Carrying a lower bound's operators from one molecule to another: 6 electrons in 5 orbitals of SF⁺ at 3.85 Å

SF⁺, with its nuclei 3.85 Å apart along z. We keep 6 electrons in 5 localized ROHF/cc-pVDZ orbitals of the triplet, and freeze the other 18. Filled in the mean field: 1 = px(F), 2 = σ(S–F). Half filled: 3 = px(S), 4 = py(S). Empty: 5 = σ*(S–F).

Let a_p and b_p remove an up and a down electron from orbital p, and E_pq = a_p†a_q + b_p†b_q. Then H = Σ h_pq E_pq + ½ Σ (pq|rs) (E_pq E_rs − δ_qr E_ps) is defined by these rounded integrals, with h_pq = h_qp and (pq|rs) = (qp|rs) = (rs|pq). Any others are set to zero. That can drop small repulsion integrals, apart from their mean field, which we add to h. With that and the rounding, this H is only a model of the active space. Energies are in millihartree.
h11 = −2967, h22 = −2410, h33 = −2126, h44 = −2126, h55 = −2643, h25 = 389
(11|11) = 948, (11|22) = 392, (11|33) = 135, (11|44) = 135, (11|55) = 582, (22|22) = 375, (22|33) = 325, (22|44) = 325, (22|55) = 398, (33|33) = 510, (33|44) = 453, (33|55) = 251, (44|44) = 510, (44|55) = 251, (55|55) = 500
(12|12) = 16, (15|15) = 29, (23|23) = 17, (24|24) = 17, (25|25) = 251, (34|34) = 29, (35|35) = 10, (45|45) = 10
(11|25) = −330, (22|25) = −30, (33|25) = 146, (44|25) = 146, (55|25) = −169
(12|15) = −22, (23|35) = 13, (24|45) = 13

E₀ is the lowest energy of this finite-basis H for 6 electrons with total spin 1. ⟨H⟩ is linear in the moments γ_pq = ⟨E_pq⟩ and Γ(pq|rs) = ⟨E_pq E_rs⟩ − δ_qr γ_ps, the spin-free one- and two-electron reduced density matrices (RDMs). As H is real, we can take the state to be real, with γ_pq = γ_qp and Γ(pq|rs) = Γ(rs|pq) = Γ(qp|sr). Minimizing ⟨H⟩ over all values of the moments that meet a chosen set of necessary conditions is a semidefinite program, and gives a lower bound (the variational 2-RDM method, or bootstrap).

Our operators are the excitations E_pq, the triplet excitations M_pq = √6 b_p†a_q, the singlet pairs S_pq = b_q a_p + b_p a_q, the triplet pairs T_pq = √6 a_q a_p, the hole pairs S† and T†, and c_p = √2 a_p and c†. The square roots only clear fractions. Averaging a state over all directions of its spin leaves γ and Γ unchanged, so we always do so, for trial states too. Then γ and Γ determine the averages of our operators' products. Normal ordering gives
⟨E_pq†E_rs⟩ = δ_pr γ_qs + Γ(qp|rs)
⟨S_pq†S_rs⟩ = Γ(pr|qs) + Γ(ps|qr)
⟨T_pq†T_rs⟩ = Γ(pr|qs) − Γ(ps|qr)
For holes, add 2δ_pq w_rs + 2δ_rs w_pq − δ_ps w_rq − δ_rq w_ps to each Γ(pq|rs), where w = δ − γ.

The N-representability conditions that we impose are:
- Sum rules, two for the number of electrons and one for the total spin: Σ γ_pp = 6, Σ_r Γ(pq|rr) = 5γ_pq and Σ Γ(pq|qp) = −10.
- Box bounds: 0 ≤ γ_pp ≤ 2, 0 ≤ Γ(pp|qq) ≤ 4, and any other γ is within ±1 and Γ within ±2.
- ⟨A†A⟩ ≥ 0 for each single operator A above.
- The square O†O has ⟨O†O⟩ ≥ 0 for every real combination O of the operators in a chosen basis, so that their moment matrix ⟨A†B⟩ is positive semidefinite. It has a block for each type of operator, and the constant 1 counts as type E. Complete blocks give the P (S, T), Q (S†, T†) and G (E, M) conditions.

This H is small enough to diagonalize, so we do that first. To make a trial state, we take the main kets of the exact lowest state, and optimize and round their amplitudes. This trial state, which we don't normalize, gives an upper bound. In its kets, pq creates the singlet pair a_p†b_q† + a_q†b_p†, pp creates a_p†b_p†, and a lone p creates a_p†.
ψ = 50|12 55 3 4⟩ + 40|15 22 3 4⟩ + 33|23 55 1 4⟩ + 27|22 35 1 4⟩ + 16|34 55 1 2⟩ + 13|22 34 1 5⟩
Its energy is U ≈ −10188.043. The orbitals hold 1.00, 1.39, 1.00, 1.00 and 1.61 electrons. By the gap we mean U minus the lower bound, and by a gain or loss a rise or fall of the lower bound. We also solve with complete blocks beforehand, and use that bound and E₀ to judge our progress and decide when to stop.

We start with these operators in the basis:
Complete blocks: c, c†
Block E: 1, E11, E13, E22, E25, E31, E33, E44, E52, E55
Block M: M11, M13, M22, M25, M31, M33, M44, M52, M55
Block S: S11, S13, S22, S25, S33, S44, S55
Block S†: S11†, S13†, S22†, S25†, S33†, S44†, S55†
Block T: T13, T25
Block T†: T13†, T25†
The bound is then −10269.5.

At each step we look for single operators or small groups that would rule out the current minimizer, and shortlist them, mainly by cheap estimates that use ψ. We try each candidate by solving again, and keep the one that raises the bound most per operator. Those that we show or work through are picked afterwards: the winner, and a sample that favours large gains and violations. Choices are made before rounding, and ties or very near ties are broken arbitrarily. Gains, losses and computed bounds follow from the rounded gaps, so a very small gain or loss shows as zero. Moments, matrix entries, weights and other diagnostics are each rounded from unrounded values, so they can disagree in the last digits, or show as zero when small. Numbers are computed in floating point unless they are called proved. Proved bounds are rounded outwards, and the windows between them come from the printed numbers, as do percentages. By the minimizer we mean the optimal moments, taken near their analytic centre if they aren't unique.

The dual solution is a certificate: it writes ⟨H⟩ as the bound plus nonnegative terms, such as weighted squares. A term's slack is its value in ψ, so the slacks add up to the gap and show where the bound, or ψ, falls short. In a tight certificate, an operator's square can therefore have a large weight only if the operator nearly annihilates ψ. A certificate's split into squares isn't unique, so squares that we quote in different places can come from different splits.

Step 1. The gap is 81.5. We try 8 candidates, and show 7.
Slack in each block or other part of the certificate, leaving out any that rounds to zero: single operators 8, E 12, M 62.
Terms with most slack, taking at most one from each block: the square of M52 + 0.93 M25 + 0.69 M11 − 0.68 M33 + … with weight 5.8 has 39; the square of E33 + E44 + 0.63 E22 − 3.2 + … with weight 492 has 12.
(a) The minimizer has γ11 = 1.38 (1.00 in ψ) and Γ(11|25) = −0.14 (−0.49 in ψ; coefficient −660 in ⟨H⟩, counting every term with this moment). For A = S15† and B = S12†,
⟨A†A⟩ = 2 − γ11 − γ55 + Γ(11|55) + Γ(15|51) = 0
⟨A†B⟩ = −γ25 + Γ(11|25) + Γ(12|51) = 0.98, ⟨B†B⟩ = 2 − γ11 − γ22 + Γ(11|22) + Γ(12|21) = 0.35
So O = A − 0.8B has ⟨O†O⟩ = −1.3, against less than 0.01 in ψ.
Adding S12† and S15† gains 36.7, though neither helps alone.
(b) The minimizer has Γ(23|35) = −0.80 (0.00 in ψ; coefficient 26 in ⟨H⟩), γ33 = 1.03, Γ(23|32) = −0.92 and Γ(35|53) = −0.84. For O = E23 + E53,
⟨O†O⟩ = [γ33 + Γ(23|32)] + [γ33 + Γ(35|53)] + 2Γ(23|35) = 0.11 + 0.19 − 1.60 = −1.30, against less than 0.01 in ψ.
Adding E23 and E53 gains 8.1, though neither helps alone.
(c) The minimizer has γ11 = 1.38 (1.00 in ψ) and γ25 = −0.17 (−0.49 in ψ; coefficient 778 in ⟨H⟩). For A = T12† and B = T15†,
⟨A†A⟩ = 6 − 3γ11 − 3γ22 + Γ(11|22) − Γ(12|21) = 0.38
⟨A†B⟩ = −3γ25 + Γ(11|25) − Γ(12|51) = −0.58, ⟨B†B⟩ = 6 − 3γ11 − 3γ55 + Γ(11|55) − Γ(15|51) = 0.50
So O = A + 0.9B has ⟨O†O⟩ = −0.26, against 1.2 in ψ.
Adding T12† and T15† gains 0.7, though neither helps alone.
Gains from other candidates: E24 and E54 → 8.1; E32 and E35 → 8.4; S24 and S45 → 8.3; S24† and S45† → 12.9.
We keep S12† and S15†. The operator S12† − 1.2 S15† puts an electron into the combination of orbitals φ2 − 1.2φ5 (where φ_p is orbital p), which already holds 2.00 electrons. So its square averages to only 0.0021 in ψ, against 0.82 for S12† alone. The new certificate has S12† in the square of S15† − 0.77 S12†, with weight 29, and its cross terms with S12† supply all of the coefficient −44 of Γ(12|51) in ⟨H⟩.

If a square averages to −v at the minimizer, forcing it up to zero should raise the bound by about kv²/2, where k is its stiffness. A new operator often gains more than that, since it allows other squares too. One extra solve gives the stiffness of every square: 1/k = gᵀ(∇²Φ)⁻¹g, where g is the gradient of that average with respect to the independent moments, and Φ = −μ Σ log det is the interior-point solver's barrier, summed over the blocks and scalar inequalities, at the central path's point with μ = gap/200. These estimates can be a poor guide, so we leave them out at steps where box bounds account for much of the gap, and out of a step's table, or its set of worked examples, if that has an estimate far above the gap.

Step 2. The gap is 44.8. We try 6 candidates.
Terms with most slack: the square of M33 + M44 − 0.93 M52 − 0.88 M25 + … with weight 3.5 has 32; the square of E33 + E44 + 0.62 E22 − 3.13 + … with weight 471 has 12.
(a) The minimizer has Γ(24|45) = −0.84 (0.00 in ψ; coefficient 26 in ⟨H⟩), γ44 = 1.03, Γ(24|42) = −0.94 and Γ(45|54) = −0.75. For O = E24 + 0.9 E54,
⟨O†O⟩ = [γ44 + Γ(24|42)] + 0.81[γ44 + Γ(45|54)] + 1.8Γ(24|45) = 0.09 + 0.23 − 1.51 = −1.19, against less than 0.01 in ψ.
Adding E24 and E54 would give the enlarged matrix the lowest eigenvalue −0.66, whose eigenvector's square has stiffness 56, which suggests a gain of 12. They gain 8.7, though neither helps alone.
(b) The minimizer has Γ(23|35) = −0.84 (0.00 in ψ; coefficient 26 in ⟨H⟩) and γ25 = −0.16 (−0.49 in ψ; coefficient 778 in ⟨H⟩). For A = S23† and B = S35†,
⟨A†A⟩ = 2 − γ22 − γ33 + Γ(22|33) + Γ(23|32) = 0
⟨A†B⟩ = −γ25 + Γ(23|35) + Γ(25|33) = −0.86, ⟨B†B⟩ = 2 − γ33 − γ55 + Γ(33|55) + Γ(35|53) = 0.28
So O = A + 0.9B has ⟨O†O⟩ = −1.3, against less than 0.01 in ψ.
Adding S23† and S35† would give eigenvalue −0.73 and stiffness 78, so we expect 21. They gain 13.0, though neither helps alone.
(c) The minimizer has Γ(24|45) = −0.84 (0.00 in ψ; coefficient 26 in ⟨H⟩) and γ25 = −0.16 (−0.49 in ψ; coefficient 778 in ⟨H⟩). For A = S24† and B = S45†,
⟨A†A⟩ = 2 − γ22 − γ44 + Γ(22|44) + Γ(24|42) = 0
⟨A†B⟩ = −γ25 + Γ(24|45) + Γ(25|44) = −0.85, ⟨B†B⟩ = 2 − γ44 − γ55 + Γ(44|55) + Γ(45|54) = 0.27
So O = A + 0.9B has ⟨O†O⟩ = −1.3, against less than 0.01 in ψ.
Adding S24† and S45† would give eigenvalue −0.73 and stiffness 78, so we expect 21. They gain 13.0, though neither helps alone.
Gains from other candidates: E23 and E53 → 8.7; E42 and E45 → 8.7; S24 and S45 → 8.8.
We keep S23† and S35†.

Step 3. The gap is 31.8. We try 6 candidates, and show 4.
(a) The minimizer has Γ(24|45) = −1.00 (0.00 in ψ; coefficient 26 in ⟨H⟩), Γ(22|44) = 1.34, Γ(24|42) = −1.04, Γ(25|44) = −0.24, Γ(44|55) = 1.26 and Γ(45|54) = −0.82. For O = S24 + 0.9 S45,
⟨O†O⟩ = [Γ(22|44) + Γ(24|42)] + 0.81[Γ(44|55) + Γ(45|54)] + 1.8[Γ(24|45) + Γ(25|44)] = 0.30 + 0.36 − 2.23 = −1.57, against 0.01 in ψ.
Adding S24 and S45 would give eigenvalue −0.87 and stiffness 160, so we expect 61, except that a gain can't exceed the gap. They gain 20.0, though neither helps alone.
(b) The minimizer has γ22 = 1.25, γ25 = −0.18 and γ55 = 1.25. For O = E42 + 0.9 E45,
⟨O†O⟩ = [γ22 + Γ(24|42)] + 0.81[γ55 + Γ(45|54)] + 1.8[γ25 + Γ(24|45)] = 0.21 + 0.35 − 2.12 = −1.56, against 0.01 in ψ.
Adding E42 and E45 would give eigenvalue −0.86 and stiffness 110, so we expect 41, except that a gain can't exceed the gap. They gain 19.9, though neither helps alone.
(c) The minimizer has γ44 = 1.04. For O = E24 + 0.9 E54,
⟨O†O⟩ = [γ44 + Γ(24|42)] + 0.81[γ44 + Γ(45|54)] + 1.8Γ(24|45) = 0.00 + 0.18 − 1.80 = −1.62, against less than 0.01 in ψ.
Adding E24 and E54 would give eigenvalue −0.89 and stiffness 100, so we expect 40, except that a gain can't exceed the gap. They gain 20.2, though neither helps alone.
Gains from other candidates: S24† and S45† → 24.3.
We keep S24† and S45†.

With 6 operators added, the gap is 7.45. We stop here, and accept this gap against the 7.38 that complete blocks would leave. We try removing each operator in turn, and drop 34 that add little. We keep these, with a gap of 7.50:
Block E: 1, E22, E25, E33, E44, E52, E55
Block S†: all but S13†, S14† and S34†

The sum-of-squares certificate for the conditions that we chose, rounded to rational numbers and verified in exact arithmetic, proves E₀ ≥ −10195.55. These are some of its main squares:
weight | operator | slack
500 | E33 + E44 + 0.64 E22 − 3.21 + … | 7.1
29 | S15† − 0.76 S12† | 0.03
17 | S24† + 0.76 S45† | 0.003
2.0 | E22 + 0.89 E55 + 0.29 E44 − 2.69 + … | 0.1
The operator S15† − 0.8 S12† puts an electron into the combination of orbitals φ5 − 0.8φ2, which already holds 2.00 electrons. So its square averages to only 0.0001 in ψ, against 0.51 for S15† alone.
The sum E22 + E55 counts the electrons in σ(S–F) and σ*(S–F) together, and that number fluctuates much less than its parts: its variance is 0 in ψ, against 0.24 for E22 alone.

With the trial state, we have proved −10195.55 ≤ E₀ ≤ −10188.04, a window of 7.51. Our earlier diagonalization gave E₀ ≈ −10188.07, so the lower bound is off by 7.48 and the upper by 0.03.

The next molecule: The triplet CH₃NS (SMILES [NH]C[S]), with its N–H4 bond stretched from 1.01 to 2.45 Å. We keep 6 electrons in 5 localized ROHF/cc-pVDZ orbitals of the triplet, and freeze the other 26. Filled in the mean field: 1 = sp(N), 2 = σ(N–H4). Half filled: 3 = p(N), 4 = p(S). Empty: 5 = σ*(N–H4). We choose molecules whose active orbitals, when localized, have the same pattern of σ and π bonds, if any. We number each one's orbitals to match the last as well as we can, by their integrals and mean-field density, and carry each operator over by those numbers. H now has these integrals:
h11 = −3010, h22 = −2008, h33 = −2593, h44 = −1359, h55 = −2114, h12 = −56, h13 = 9, h14 = −1, h15 = −47, h23 = −3, h24 = 42, h25 = −554, h34 = 24, h35 = −2, h45 = 62
(11|11) = 772, (11|22) = 389, (11|33) = 626, (11|44) = 177, (11|55) = 469, (22|22) = 401, (22|33) = 367, (22|44) = 174, (22|55) = 425, (33|33) = 652, (33|44) = 206, (33|55) = 439, (44|44) = 471, (44|55) = 179, (55|55) = 477
(12|12) = 41, (13|13) = 99, (15|15) = 61, (23|23) = 14, (25|25) = 191, (34|34) = 2, (35|35) = 19, (45|45) = 2
(11|12) = −10, (11|14) = 2, (11|15) = −3, (11|23) = 3, (11|24) = −15, (11|25) = 201, (11|34) = −5, (11|35) = 2, (11|45) = −18, (22|12) = 17, (22|15) = 21, (22|24) = −5, (22|34) = −2, (22|35) = 2, (22|45) = −11, (33|12) = −2, (33|13) = −2, (33|15) = 4, (33|23) = 3, (33|24) = −13, (33|25) = 187, (33|34) = −5, (33|35) = 2, (33|45) = −15, (44|12) = 3, (44|13) = −7, (44|15) = 3, (44|23) = −5, (44|24) = 2, (44|25) = 23, (44|34) = −2, (44|35) = −5, (44|45) = 12, (55|12) = 12, (55|15) = 18, (55|24) = −8, (55|25) = 39, (55|34) = −3, (55|35) = 2, (55|45) = −14
(12|14) = −3, (12|15) = 49, (12|25) = −4, (13|23) = 3, (13|35) = 5, (14|15) = −4, (15|25) = −3, (23|25) = 2, (23|35) = 16, (24|25) = −8, (25|34) = −2, (25|45) = −6

As before, we first diagonalize H, solve with complete blocks, and make a trial state:
ψ = 50|11 22 3 4⟩ − 26|11 55 3 4⟩ + 15|11 23 4 5⟩ − 6|11 25 3 4⟩ − 2|12 55 3 4⟩ − 2|22 55 3 4⟩ − |22 35 1 4⟩
Its energy is U ≈ −8668.943, and its correlation energy, counted from its first ket, is 107. The orbitals hold 1.99, 1.52, 1.00, 1.00 and 0.49 electrons.

With the same 19 operators, the bound is −9276 and the gap is 607. This is what removing some of them would lose, for the last H and for this one:
operator | loss before | loss now
1 | 1545 | 177
E52 | 491 | 77
S11† | 178.0 | 674
S24† | 55.1 | 116
S44† | 164.0 | 154
S45† | 55.1 | 142

In tables, O combines the new operators, and perhaps some already in the basis, so that its square has a negative average at the minimizer.

Step 1. The gap is 607. We try 27 candidates, and show 6.
Slack by part: box bounds 569, single operators 10, E 3, S† 25.
Terms with most slack: 39(2 − Γ(12|25)) has 79; 34(2 − Γ(12|33)) has 67; 29(2 + Γ(22|45)) has 57.
The off-diagonal moments that lower the minimizer's energy most, relative to ψ, are γ45 = −0.91 (0.00 in ψ; coefficient 124 in ⟨H⟩), γ12 = 1 (0.04 in ψ; coefficient −112 in ⟨H⟩), γ15 = 0.95 (0.02 in ψ; coefficient −94 in ⟨H⟩) and Γ(11|45) = 2 (0.00 in ψ; coefficient −36 in ⟨H⟩).
add | O | ⟨O†O⟩ | in ψ | gain
E12 | E12 − 0.6 E33 − 0.5 E52 | −3.6 | 0.71 | 206
E21 | E21 − E25 | −5.0 | 0.88 | 172
E32 | E32 − 0.9 E44 | −2.1 | 1.7 | 36
E35 | E35 − 0.8 E44 + 0.6 E22 | −5.2 | 0.56 | 33
S14† | S11† + S14† | −12 | <0.1 | 59
S34† | S33† − S34† | −10 | 0.1 | 12
We keep E12, which moves an electron from σ(N–H4) to sp(N). Since E12 puts an electron into the nearly full sp(N), it nearly annihilates ψ, and its square averages to only 0.0074 there. The new certificate has E12 in the square of E12 + 0.42 E22 + 0.32 E55 − 1.44 + …, with weight 124.

Step 2. The gap is 401. We try 28 candidates, and show 12.
Slack by part: box bounds 357, single operators 10, E 10, S† 24.
Terms with most slack: 29(2 + Γ(22|45)) has 57; 12(2 − Γ(25|54)) has 24.
(a) The minimizer has Γ(11|45) = 2 (0.00 in ψ; coefficient −36 in ⟨H⟩), Γ(14|51) = 2 (0.00 in ψ; coefficient −8 in ⟨H⟩), Γ(11|44) = 1.99, Γ(11|55) = 0.91, Γ(14|41) = −1.01 and Γ(15|51) = −0.42. For O = S15 − 0.9 S14,
⟨O†O⟩ = [Γ(11|55) + Γ(15|51)] + 0.81[Γ(11|44) + Γ(14|41)] − 1.8[Γ(11|45) + Γ(14|51)] = 0.49 + 0.79 − 7.20 = −5.92, against 1.3 in ψ.
Adding S14 and S15 would constrain Γ(14|51) and Γ(11|45), whose box-bound terms have slack 16 + 3 = 19. They gain 18.
(b) The minimizer has Γ(25|54) = 2 (0.00 in ψ; coefficient −12 in ⟨H⟩), γ55 = 0.48, Γ(25|52) = −0.01 and Γ(45|54) = −0.48. For O = E45 − 0.9 E25,
⟨O†O⟩ = [γ55 + Γ(45|54)] + 0.81[γ55 + Γ(25|52)] − 1.8Γ(25|54) = 0.00 + 0.38 − 3.60 = −3.22, against 0.52 in ψ.
Adding E45 would constrain Γ(22|45), Γ(25|54) and Γ(33|45), whose box-bound terms have slack 57 + 24 + 9 = 90. It gains 123.
Gains from other candidates: E15 → 12; E21 → 12; E23 → 34; E43 → 43; E53 → 32; M14 and M15 → 29; S13† → 31; S14† → 59; T24 and T25 → 36; T25 and T45 → 38.
We keep E45, which moves an electron from σ*(N–H4) to p(S). The new certificate has E45 in the square of E44 + 0.77 E22 + 0.4 E45 − 2.58 + …, with weight 49.

Steps 3 to 10, showing only what we keep:
step | gap | add | O | ⟨O†O⟩ | in ψ | gain
3 | 277.9 | E32 | E32 + 0.8 E45 − 0.6 E44 | −4.4 | 1.4 | 48.1
4 | 229.8 | E31 | E31 + 0.9 E33 − 0.7 E44 | −7.1 | 1.0 | 43.5
5 | 186.3 | E35 | E35 − 0.8 E44 | −2.5 | 1.0 | 48.2
6 | 138.1 | S14† | S11† + S14† | −12 | <0.1 | 40.6
7 | 97.5 | E43 | E43 + 0.8 E44 | −4.1 | 0.70 | 34.9
8 | 62.6 | E15 | E15 − 0.8 E44 | −2.4 | 0.62 | 24.1
9 | 38.5 | E24 | E24 + 0.7 E22 − 0.5 E33 | −2.3 | 0.84 | 11.1
10 | 27.42 | E34 | E34 + 0.7 E33 + 0.5 E31 | −1.6 | 0.80 | 3.28

With 10 operators added, the gap is 24.14. We stop here to keep the program small. We try removing each operator in turn, but drop none.

The sum-of-squares certificate for the conditions that we chose, rounded to rational numbers and verified in exact arithmetic, proves E₀ ≥ −8693.09. These are some of its main squares:
weight | operator | slack
228 | E44 − 0.45 E25 + 0.42 E22 − 1.84 + … | 4.8
84 | E25 − 0.88 E22 − 0.87 E55 + 1.72 + … | 0.9
76 | S11† + 0.33 S33† + 0.32 S25† + 0.2 S55† + … | 1.7
19 | S22† + 0.49 S55† − 0.38 S25† − 0.14 S12† + … | 0.3
To see why E44 and the constant go together, note that E44|11 22 3 4⟩ = |11 22 3 4⟩. So this ket of ψ is annihilated by E44 − 1. Its square averages to 0 in ψ, against 1.0 for E44 alone.

With the trial state, we have proved −8693.09 ≤ E₀ ≤ −8668.94, a window of 24.15, or 23% of ψ's correlation energy. Our earlier diagonalization gave E₀ ≈ −8669.86, so the lower bound is off by 23.23 and the upper by 0.92.

Here is a summary, with the gap that each H has if we give it the final basis, or complete blocks:
molecule | gap at first | added | dropped | kept | gap then | with the final basis | with complete blocks
1 | 81.5 | 6 | 34 | 19 | 7.50 | 7.50 | 7.38
2 | 607 | 10 | 0 | 29 | 24.14 | 24.14 | 5.99